Sums of squares for a spin-½ chain with XIZ, ZIX, XYY, YYX and XZX terms

Each site n ∈ ℤ has a spin ½, with Pauli matrices Xₙ, Yₙ, Zₙ, and

H = Σₙ [−XₙZₙ₊₂ − ZₙXₙ₊₂ + 0.5 (XₙYₙ₊₁Yₙ₊₂ + YₙYₙ₊₁Xₙ₊₂) − 0.75 XₙZₙ₊₁Xₙ₊₂].

Bound the ground-state energy per site, e, by writing H as a constant plus squares.

Bounds are rounded outwards (lower ones down, upper ones up), but values after ≈ are rounded to the nearest. Gaps come from the printed numbers.

Term by term, e ≥ −3.75. Anticommuting terms do better, with a term shared among its translates where that helps: (−0.5X₁Z₃ + (1/6)X₁Y₂Y₃ + (1/6)X₂Y₃Y₄ − 0.5X₃Z₅ + (1/6)X₃Y₄Y₅)² = 7/12 and (−0.5Z₁X₃ − 0.75X₁Z₂X₃ − 0.5Z₃X₅ + 0.5Y₃Y₄X₅)² = 1.3125, so e ≥ −√(7/12) − √1.3125 ≥ −1.910.

A square A†A has a nonnegative mean, and a Pauli string's lies in [−1, 1]. Write ≃ for equality once summed over translates.
A = 2 − X₁Z₃ − X₃Z₅ + X₁Y₂Y₃ − X₃Z₄X₅ has A†A = 8 − 4X₁Z₃ − 4X₃Z₅ + 4X₁Y₂Y₃ − 4X₃Z₄X₅ ≃ 8 − 8X₁Z₃ + 4X₁Y₂Y₃ − 4X₁Z₂X₃.
B = 4 − 2Z₁X₃ − 2Z₃X₅ − 2X₁Z₂X₃ + Y₃Y₄X₅ has B†B = 29 − 16Z₁X₃ − 16Z₃X₅ − 16X₁Z₂X₃ + 8Y₃Y₄X₅ ≃ 29 − 32Z₁X₃ − 16X₁Z₂X₃ + 8Y₁Y₂X₃.
C = 3 − 2Z₁X₃ − 2Z₃X₅ + Y₁Y₂X₃ + Y₂Y₃X₄ + Y₃Y₄X₅ has C†C = 20 − 12Z₁X₃ − 12Z₃X₅ + 6Y₁Y₂X₃ + 6Y₂Y₃X₄ + 6Y₃Y₄X₅ ≃ 20 − 24Z₁X₃ + 18Y₁Y₂X₃.
The summand of H is then ≃ (1/8) A†A + (1/64) B†B + (1/48) C†C − 359/192, so e ≥ −359/192 ≈ −1.8698.

Matrix-product states of bond dimension χ give e ≤ −1.392 (χ = 2), −1.495 (χ = 4), −1.534 (χ = 8) and −1.539 (χ = 16 to 32). From its unrounded means, the best has ⟨A†A⟩ = 1.37, ⟨B†B⟩ = 4.4 and ⟨C†C⟩ = 4.3. With their weights these contribute 0.171 + 0.069 + 0.090 = 0.330, which up to rounding is its excess over −359/192. The best product state found has −1.272, which puts the correlation energy at about 0.267. Gaps to −1.539 below are fractions of that.

A semidefinite program finds the best squares built from all strings, of limited length, in a window of sites, with leftover terms of H bounded by their size:

most factors | most sites spanned | window | strings | e ≥ | gap | time
1 | 1 | 4 | 13 | −3.75 | 828% | 0.01 s
1 | 1 | 12 | 37 | −3.75 | 828% | 0.02 s
2 | 2 | 4 | 40 | −2.254 | 268% | 0.02 s
2 | 2 | 10 | 112 | −2.047 | 190% | 0.3 s
2 | 3 | 6 | 100 | −1.736 | 74% | 0.2 s
3 | 3 | 4 | 112 | −2.254 | 268% | 0.1 s
3 | 3 | 6 | 208 | −1.663 | 46% | 2 s
2 | 3 | 10 | 184 | −1.706 | 63% | 2 s

So −1.663 ≤ e ≤ −1.539. The lower bound comes from the row (3, 3, 6), by a separate certificate that is not printed. The row (2, 3, 6) falls from −1.736 to −1.807 when the squares may not use Yₙ anywhere, −1.804 without Zₙ, −1.804 without Xₙ, −1.769 without YₙXₙ₊₂, −1.769 without XₙYₙ₊₂, −1.760 without XₙXₙ₊₂, −1.754 without XₙZₙ₊₁ and −1.754 without ZₙXₙ₊₁. Other strings, which it uses no more than these, were not tested.

uncertified mean | best row's optimum | trial state
XₙZₙ₊₂ | 0.569 | 0.469
ZₙXₙ₊₂ | 0.569 | 0.469
XₙYₙ₊₁Yₙ₊₂ | −0.225 | −0.247
YₙYₙ₊₁Xₙ₊₂ | −0.225 | −0.247
XₙZₙ₊₁Xₙ₊₂ | 0.397 | 0.474